Second-order bounds on the valence s population of C in carbon monosulfide

Carbon monosulfide, CS, has a bond of 1.53 Å, with z pointing from C to S. Ĥ is the Coulomb Hamiltonian of 10 electrons (12 more are frozen) in 8 orbitals: 5σ² 6σ² 7σ² 2π⁴ of Hartree–Fock (RHF) in cc-pVTZ, and the 3 virtual combinations closest to the STO-3G space. Its rounded integrals define a finite-basis problem, not the continuum one. Energies are in Eh, with totals counted from E(RHF) = −435.353 Eh. The Fock levels are 5σ −1.102 (59% on S), 6σ −0.691 (67% on S), 7σ −0.469 (78% on C), 2π −0.463 (72% on S), 3π 0.158 (72% on C) and 8σ 0.597 (52% on S). Percentages are uncertified weights of orbitals on atoms and, below, of vectors in excitations i → a of the RHF determinant (only the largest are listed).

ψ is the lowest of 328 ¹A₁ states (in C₂v), and A is the valence s population of C, the number of electrons in that atomic orbital. Operators are projected on these states. Atomic orbitals are the valence STO-3G functions, projected on the active orbitals and Löwdin-orthogonalized. Enclose ⟨A⟩ in ψ with a width quadratic in the error of the trial states φ: configuration interaction truncated by excitation rank. A sharp floor under the second level may be used. Bounds are rounded outwards. Widths are taken from the printed bounds; other table entries, intermediate steps and diagnostics use unrounded values.

As exceptions, shares of the width and ratios quoted in the text come from the printed numbers. The bound s on the sine of φ's angle to ψ is rounded up.

The one-electron matrix of A has the rounded eigenvalues 0 (×7), 1. Filling the unrounded ones from either end with 5 pairs gives A₋ = 0 ≤ A ≤ A₊ = 2. The second ¹A₁ level (90% 2π → 3π), rounded down, is β = 0.181. A verified Cholesky factorization of Ĥ − β plus a rank-one term proves that only ψ lies below it (this step needs the whole matrix, and is not timed below). Let E and a be the means in φ, r = (Ĥ − E)φ, σ = ‖r‖ and f = (A − a)φ. By Temple and Eckart, the sine of φ's angle to ψ is at most s = σ/√(σ² + (β − E)²).

For x ⊥ φ, subtracting [Ĥ, |x⟩⟨φ| − |φ⟩⟨x|] from A leaves ⟨A⟩ unchanged since ψ is an eigenstate (the hypervirial theorem). In φ, the mean becomes a′ = a − 2⟨r, x⟩ and the spread ρ = ‖f − Kx‖, where K is Ĥ − E projected off φ. Splitting ψ along and across φ then puts ⟨A⟩ between a′ ∓ 2sρ + s²(A∓ − a′ ∓ 2σ‖x‖), and solving Kx ≈ f removes the term linear in s.

CISDTQ5 has E = −0.0978 and σ = 0.008850, so s = 0.008850/√(0.008850² + 0.2788²) ≈ 0.0318. It has a = 1.71715, ‖f‖ = 0.5030 and ⟨r, f⟩ = 4.95×10⁻⁷. On f, K has mean 1.0269 and root mean square 1.0754, so the best multiple is x = (1.0269/1.0754²) f = 0.888 f, with ρ = 0.5030×√(1 − (1.0269/1.0754)²) ≈ 0.149. With x minimizing ρ among m vectors f, Kf, …:
m | ms | ρ | ‖x‖ | a′ | 2sρ | lower | upper
0 | – | 0.503 | 0 | 1.71715 | 0.0319 | 1.683 | 1.750
1 | 0.4 | 0.149 | 0.447 | 1.71715 | 0.00947 | 1.705 | 1.727
2 | 1 | 0.0529 | 0.533 | 1.71707 | 0.00336 | 1.7119 | 1.7208
4 | 2 | 0.0143 | 0.554 | 1.71712 | 0.000908 | 1.7144 | 1.7184
8 | 2 | 0.00237 | 0.558 | 1.71712 | 0.000150 | 1.7152 | 1.7176
16 | 3 | 2.09×10⁻⁵ | 0.558 | 1.71712 | 1.33×10⁻⁶ | 1.7153 | 1.7175

At m = 8 the bounds are 1.71712 − 0.000150 − 0.00101×(1.717 + 0.0099) and 1.71712 + 0.000150 + 0.00101×(0.283 + 0.0099). The two terms in ρ are then 12% of the width, against 95% at m = 0. The last x is 38% 7σ → 8σ, 28% 6σ → 8σ and 13% 5σ → 8σ, and its largest contributions to a′ − a are −1.4×10⁻⁵ (6σ² 7σ² 2π² → 3π⁴ 8σ²), −1.1×10⁻⁵ (7σ² 2π⁴ → 3π⁴ 8σ²) and −9.1×10⁻⁶ (5σ 6σ 7σ² 2π² → 3π⁴ 8σ²).

Diagonalization gives 1.7171, from which these errors are counted. Each row uses the first m within 15% of its best width (before clipping to A's range), and the last column divides its width by 0.00843, the distance from RHF's 1.72554 to the uncertified true 1.71711 (A₋ or A₊ marks a bound no better than that):
φ | dimension | σ | s | error of a | of the last a′ | width at m = 0 | m used | lower | upper | relative width
RHF | 1 | 0.374 | 0.901 | 0.0084 | 0.026 | 2.0 | 2 | A₋ | A₊ | 240
CISD | 44 | 0.143 | 0.469 | 0.0014 | 0.0018 | 1.2 | 4 | 1.28 | 1.84 | 66
CISDT | 127 | 0.103 | 0.352 | 0.00091 | 0.00065 | 0.85 | 4 | 1.47 | 1.78 | 37
CISDTQ | 251 | 0.0401 | 0.143 | −0.00018 | −5.4×10⁻⁶ | 0.34 | 8 | 1.680 | 1.725 | 5.3
CISDTQ5 | 309 | 0.00885 | 0.0318 | 3.9×10⁻⁵ | 7.1×10⁻⁶ | 0.067 | 8 | 1.7152 | 1.7176 | 0.28

From CISD to CISDTQ5, s falls 15-fold, the plain width 18-fold and the corrected one 230-fold. The RHF value, 1.72554, is first excluded by CISDTQ, and CISDTQ5 proves that correlation in this space lowers ⟨A⟩ by 0.0080 to 0.0103. Of the uncertified shift, −0.0084, changes of occupation (chiefly 6σ −0.019, 7σ −0.031, 2π −0.104, 3π +0.136 and 8σ +0.027) supply −0.0127. The other 0.0043 is off-diagonal, A_pq times the density matrix, with its largest terms from 7σ–8σ (2×0.182×0.0474 ≈ 0.017), 5σ–8σ (2×0.202×(−0.0165) ≈ −0.0067) and 5σ–6σ (2×0.311×(−0.00908) ≈ −0.0056).

Changing C–S from 1.53 Å, with new orbitals, CISDTQ5 gives:
C–S | RHF | range | s | m | ρ | a′ | lower | upper
1.30 Å | 1.5886 | [0, 2] | 0.021 | 8 | 0.0010 | 1.58399 | 1.58325 | 1.58423
1.80 Å | 1.8382 | [0, 2] | 0.074 | 8 | 0.0050 | 1.825 | 1.814 | 1.827
2.10 Å | 1.9141 | [0, 2] | 0.20 | 8 | 0.0077 | 1.892 | 1.813 | 1.901
2.40 Å | 1.96 | [0, 2] | 0.26 | 4 | 0.018 | 1.93 | 1.78 | 1.95

So ⟨A⟩ rises at each step up to 1.80 Å.